Certifying the spin gap of a C₁₂H₁₂ hydrocarbon with one pentagon in the Hubbard model

The molecule is C₁₂H₁₂, with the SMILES C=CC(=C)C=C1C(=C)C=CC1=C. Its 12 carbons, numbered in that order, have one π orbital each, and the 12 bonds are 1–2–3–4, 5–6–7–8, 9–10–11–12, 3–5, 6–11 and 7–9. The Hamiltonian is H = −t Σ hᵢⱼ + U Σ nᵢ↑nᵢ↓, where hᵢⱼ = Σσ (c†ᵢσ cⱼσ + h.c.) hops along a bond. Here t = 1 and U = 2, so energies are in units of t.

For 12 π electrons in this finite lattice model, E(S) is the lowest energy with total spin S. Which spin lies lowest, and by how much?

Bounds are rounded outwards (lower ones down, upper ones up). Gaps and percentages come from the rounded numbers.

The Hückel levels are −2.33807, −1.84051, −1.24698, −1, −0.65476, −0.29706, 0.38265, 0.44504, 0.81949, 1.74577, 1.80194 and 2.18250, so 12 free electrons close a shell below a gap of 0.67971. Atom by atom, the frontier orbitals are (0.14, 0.04, −0.13, −0.44, 0.36, 0.24, −0.14, −0.48, 0.20, 0.20, −0.14, −0.48) at −0.29706 and (0.26, −0.10, −0.22, 0.57, −0.39, 0.37, 0.12, −0.33, −0.09, −0.09, 0.12, −0.33) at 0.38265. The odd ring on atoms 6, 7, 9, 10 and 11 puts the graph outside Lieb's theorem. The table has the first four of the seven possible spins.

S | multiplets | free electrons | E(S) ≤ (Lanczos vector)
0 | 226,512 | −14.75 | −9.809
1 | 382,239 | −14.08 | −9.321
2 | 196,625 | −12.98 | −8.648
3 | 44,044 | −11.16 | −7.541

The trial states suggest Δ = E(1) − E(0) ≈ 0.488, but a positive lower bound on Δ needs a lower bound on E(1) above −9.809. We minimize ⟨H⟩ over moments for which ⟨A†B⟩ is a positive semidefinite matrix, and verify the dual solution in interval arithmetic. The sector enters as ⟨A†Z⟩ = 0 for Z = Σnᵢ − 12 and the total Sᶻ − S and S⁺, which annihilate a multiplet's top state. Moments are averaged over the symmetry (7↔11, 8↔12, 9↔10). Rung 0 draws A and B from 1, cᵢσ, nᵢ, nᵢ↑nᵢ↓, cᵢ↑cᵢ↓ and the spins Sᵢ, and each later rung adds a family, all together with adjoints, spin-rotated images and i ↔ j.

rung | added | moments | seconds | E(0) ≥ | E(1) ≥ | Δ ≥ | Δ ≤
0 | – | 309 and 564 | 0.4 | −14.748 | −14.022 | −4.213 | 5.427
1 | nᵢ↓cᵢ↑ on the 12 atoms | 432 and 810 | 0.7 | −10.344 | −10.017 | −0.208 | 1.023
2 | Sᶻᵢcⱼ↑ + S⁻ᵢcⱼ↓ on the 12 bonds | 857 and 1691 | 3.8 | −10.034 | −9.661 | 0.148 | 0.713
3 | Sᶻᵢcₖ↑ + S⁻ᵢcₖ↓ on the 16 pairs i, k two bonds apart | 1762 and 3687 | 29 | −9.916 | −9.569 | 0.240 | 0.595

Rung 2 is the first to prove Δ > 0, and the last bracket is 73% as wide as the expected gap. For the other spins, rung 1 without the condition on S⁺ gives E(S) ≥ −9.207 for all S ≥ 2. So the ground state is a singlet, and these bounds put every other spin at least 0.240 higher. The differences of each rung's two lower bounds, 0.327, 0.373 and 0.347 from rung 1 on, are only estimates. At rung 2, a rotation-invariant mixture with only ⟨S²⟩ ≥ 2 has 857 moments and gives E(1) ≥ −10.042, a loss of 0.381. Keeping Sᶻ = 1 but dropping the condition on S⁺ gives −9.663, a loss of 0.002.

Some uncertified moments at rung 3, beside the symmetry-averaged trial states', are:

moment | S = 0, optimum | S = 0, trial | S = 1, optimum | S = 1, trial
⟨Sᶻ₁⟩ | 0.000 | 0.000 | 0.055 | 0.042
⟨Sᶻ₂⟩ | 0.000 | 0.000 | 0.009 | 0.003
⟨Sᶻ₃⟩ | 0.000 | 0.000 | 0.007 | 0.004
⟨Sᶻ₄⟩ | 0.000 | 0.000 | 0.245 | 0.344
⟨Sᶻ₅⟩ | 0.000 | 0.000 | 0.091 | 0.145
⟨Sᶻ₆⟩ | 0.000 | 0.000 | 0.077 | 0.135
⟨Sᶻ₇⟩ | 0.000 | 0.000 | −0.0005 | −0.022
⟨Sᶻ₈⟩ | 0.000 | 0.000 | 0.204 | 0.187
⟨h₁₂⟩ | 1.640 | 1.655 | 1.553 | 1.593
⟨h₂₃⟩ | 0.786 | 0.762 | 0.869 | 0.829
⟨h₃₄⟩ | 1.401 | 1.458 | 1.124 | 0.983
⟨h₃₅⟩ | 0.909 | 0.859 | 1.073 | 1.228
⟨h₅₆⟩ | 1.359 | 1.400 | 1.117 | 0.854
⟨h₆₇⟩ | 0.790 | 0.752 | 0.872 | 0.951
⟨h₇₈⟩ | 1.428 | 1.479 | 1.229 | 1.317
⟨h₇₉⟩ | 0.846 | 0.816 | 0.939 | 0.769
electrons per orbital at −0.65476 | 1.863 | 1.871 | 1.738 | 1.813
electrons per orbital at −0.29706 | 1.727 | 1.798 | 1.207 | 1.091
electrons per orbital at 0.38265 | 0.231 | 0.174 | 0.652 | 0.956
electrons per orbital at 0.44504 | 0.174 | 0.157 | 0.404 | 0.148

For other values of U the first rungs give these lower bounds on Δ.

U | E(0) ≤ | E(1) ≤ | difference | rung 1 | rung 2
1 | −12.021 | −11.453 | 0.568 | 0.256 | 0.409
4 | −6.740 | −6.379 | 0.361 | −0.794 | −0.177
8 | −3.859 | −3.646 | 0.213 | −0.945 | −0.277
16 | −2.010 | −1.898 | 0.112 | −0.651 | −0.175